Casimir inequalities for a spin-½ Heisenberg strip with two sites, two triangles and three squares per cell

Each cell n ∈ ℤ has spins aₙ and bₙ of length ½ (ħ = 1), and

H = Σₙ [aₙ·bₙ + bₙ·aₙ₊₁ + aₙ·aₙ₊₁ + aₙ·aₙ₊₂ + bₙ·bₙ₊₂].

Bound the ground-state energy per cell, e, in exact rationals by adding angular momenta.

Bounds and percentage ranges are rounded outwards (lower ends down, upper ends up), but a fraction's decimal after ≈ is rounded to the nearest. The gap and percentages come from the printed bounds.

Averaged over n, let x = ⟨aₙ·bₙ + bₙ·aₙ₊₁⟩/2, y = ⟨aₙ·aₙ₊₁⟩, z = ⟨aₙ·aₙ₊₂⟩ and u = ⟨bₙ·bₙ₊₂⟩, so that e = 2x + y + z + u. A block here is two groups of spins, with one coupling inside each and one between them. The pairs in a group of total length A add up to [A(A + 1) − Σs(s + 1)]/2, and groups of lengths A ≥ B have a scalar product in [−B(A + 1), AB]. A block's lowest level, averaged over its images under the lattice's symmetries, is a linear inequality on the means, and a linear program combines these.

Single bonds give x ≥ −3/4, y ≥ −3/4, z ≥ −3/4 and u ≥ −3/4, so e ≥ −3/2 − 3/4 − 3/4 − 3/4 = −15/4 = −3.75.

Blocks of three spins:
- (a₁ + b₁ + a₂)² ≥ 3/4 (spin ½ or more) puts its three pairs' sum at or above (3/4 − 3×3/4)/2, so 2x + y ≥ −3/4 (the last optimum had −9/4).
- a₃·(a₁ + a₅) ≥ −½×(1 + 1), so z ≥ −1/2 (was −3/4).
- b₃·(b₁ + b₅) ≥ −½×(1 + 1), so u ≥ −1/2 (was −3/4).
Then e = (2x + y) + z + u ≥ −3/4 − 1/2 − 1/2 = −7/4 = −1.75. An optimal point is x = −5/16, y = −1/8, z = −1/2, u = −1/2.

Blocks of up to four spins:
- a₃·(a₁ + b₂ + a₅) ≥ −½×(3/2 + 1), so x + 2z ≥ −5/4 (was −21/16).
- b₃·(b₁ + a₃ + b₅) ≥ −½×(3/2 + 1), so x + 2u ≥ −5/4 (was −21/16).
- (a₁ + a₂ + a₃)² ≥ 3/4 (spin ½ or more) puts its three pairs' sum at or above (3/4 − 3×3/4)/2, so 2y + z ≥ −3/4.
Then e = (5/9)(2x + y) + (7/18)(x + 2z) + (1/2)(x + 2u) + (2/9)(2y + z) ≥ −5/12 − 35/72 − 5/8 − 1/6 = −61/36 ≈ −1.6944. An optimal point is x = −11/36, y = −5/36, z = −17/36, u = −17/36.

Blocks of five spins:
- With a₂ + a₃ of length 0 or 1, 2 (a₂ + a₃)·(a₁ + b₂ + a₄) + 5 a₂·a₃ is at least 0 − 15/4 = −15/4 or −5 + 5/4 = −15/4, so 4x + 9y + 4z ≥ −15/4 (was −157/36).
- a₃·(a₁ + b₂ + b₃ + a₅) ≥ −½×(2 + 1), so x + z ≥ −3/4 (was −7/9).
- b₃·(b₁ + a₃ + a₄ + b₅) ≥ −½×(2 + 1), so x + u ≥ −3/4 (was −7/9).
Then e = (1/9)(4x + 9y + 4z) + (5/9)(x + z) + (x + u) ≥ −5/12 − 5/12 − 3/4 = −19/12 ≈ −1.5833. An optimal point is x = −1/3, y = −1/12, z = −5/12, u = −5/12. Such blocks of six gain nothing in x, y, z and u alone.

Bring in the uncoupled p = ⟨aₙ·bₙ₊₁ + bₙ·aₙ₊₂⟩/2, q = ⟨aₙ·bₙ₊₂ + bₙ·aₙ₊₃⟩/2 and r = ⟨bₙ·bₙ₊₄⟩, which must cancel in the end:
- With b₁ + a₃ + a₄ + b₅ of length 0, 1 or 2, 4 b₃·(b₁ + a₃ + a₄ + b₅) + b₁·a₃ + b₁·a₄ + b₁·b₅ + a₃·a₄ + a₃·b₅ + a₄·b₅ is at least 0 − 3/2 = −3/2, −4 − 1/2 = −9/2 or −6 + 3/2 = −9/2, so 8x + y + 8u + 2p + 2q + r ≥ −9/2.
- With a₁ + a₂ of length 0 or 1, −2 b₃·(a₁ + a₂) + a₁·a₂ is at least 0 − 3/4 = −3/4 or −1 + 1/4 = −3/4, so y − 2p − 2q ≥ −3/4.
- b₁·b₅ ≤ ½×½, so r ≤ 1/4.
Then e = (1/12)(4x + 9y + 4z) + (1/8)(8x + y + 8u + 2p + 2q + r) + (2/3)(x + z) + (1/8)(y − 2p − 2q) − (1/8)r ≥ −5/16 − 9/16 − 1/2 − 3/32 − 1/32 = −3/2 = −1.5. An optimal point is x = −1/4, y = −1/12, z = −1/2, u = −5/12, p = 5/36, q = 7/36, r = 1/4.

All two-group blocks of up to six among nine consecutive spins (ordered a₁, b₁, a₂, …), with 12 unknowns, give e ≥ −1.4236 from 11 inequalities, a separate certificate that is not printed. The uncoupled p, q and r were picked with hindsight, by trying subsets of the means in this program's certificate.

From above, take products of blocks in which two groups at full length are coupled to their least total spin. The projection theorem gives the moments, and a bond between blocks has their product. Periods of 1, 2, 3 and 4 cells were searched.
- Single spins, repeated every four cells: point a₁, a₂, b₂, b₃ up and b₁, a₃, a₄, b₄ down. Then x = (−6×1/4 + 2×1/4)/8 = −1/8, y = (2×1/4 − 2×1/4)/4 = 0, z = −1/4 and u = −1/4, so e ≤ −3/4 = −0.75.
- Pairs, repeated every four cells: couple a₂ with a₄ to a singlet, so that ⟨a₂·a₄⟩ = −3/4; point a₁, b₂, b₃ up and b₁, a₃, b₄ down. Then x = (−4×1/4 + 4×0)/8 = −1/8, y = 0, z = (−2×1/4 − 3/4 + 0)/4 = −5/16 and u = −1/4, so e ≤ −13/16 = −0.8125.
- Up to four spins, repeated every four cells: couple a₁ + b₃ (spin 1) with b₁ + a₃ (spin 1) to a singlet, so that, for example, ⟨a₁·b₁⟩ = −1/2; likewise a₂ + b₄ with b₂ + a₄. Then x = (−4×1/2 + 4×0)/8 = −1/4, y = 0, z = (−2×1/2 + 2×0)/4 = −1/4 and u = (−2×1/2 + 2×0)/4 = −1/4, so e ≤ −1.

Numerically, weighted clusters of 13 spins certify e ≥ −1.331 (2 s for the best cluster tried), and a matrix-product state of bond dimension 32 certifies e ≤ −1.232 (2 s). The gap between the rational bounds −1.4236 (from all two-group blocks) and −1 is 0.424, about 34% of |e| ≈ 1.232. By the numerical bounds, the rational lower bound's own error is 21 to 46% of that gap.

The matrix-product state has x = −0.249, y = −0.027, z = −0.349, u = −0.358, p = 0.155, q = 0.136 and r = 0.162 (uncertified). Its excess over −3/2, which includes its own error, is the sum of each inequality's slack times its multiplier:

inequality | slack | multiplier | product
4x + 9y + 4z ≥ −15/4 | 1.115 | 1/12 | 0.093
8x + y + 8u + 2p + 2q + r ≥ −9/2 | 0.361 | 1/8 | 0.045
x + z ≥ −3/4 | 0.152 | 2/3 | 0.101
y − 2p − 2q ≥ −3/4 | 0.141 | 1/8 | 0.018
r ≤ 1/4 | 0.088 | 1/8 | 0.011

These products, from the rounded means, add up to 0.268.

With coupling J on the u bonds, e = 2x + y + z + Ju. Leaving out the uncoupled pairs, the inequalities above give:

J | optimal x, y, z, u | e ≥
0 to 1 | −1/3, −1/12, −5/12, −5/12 | −7/6 − (5/12)J
1 to 4 | −1/4, −1/12, −1/2, −1/2 | −13/12 − (1/2)J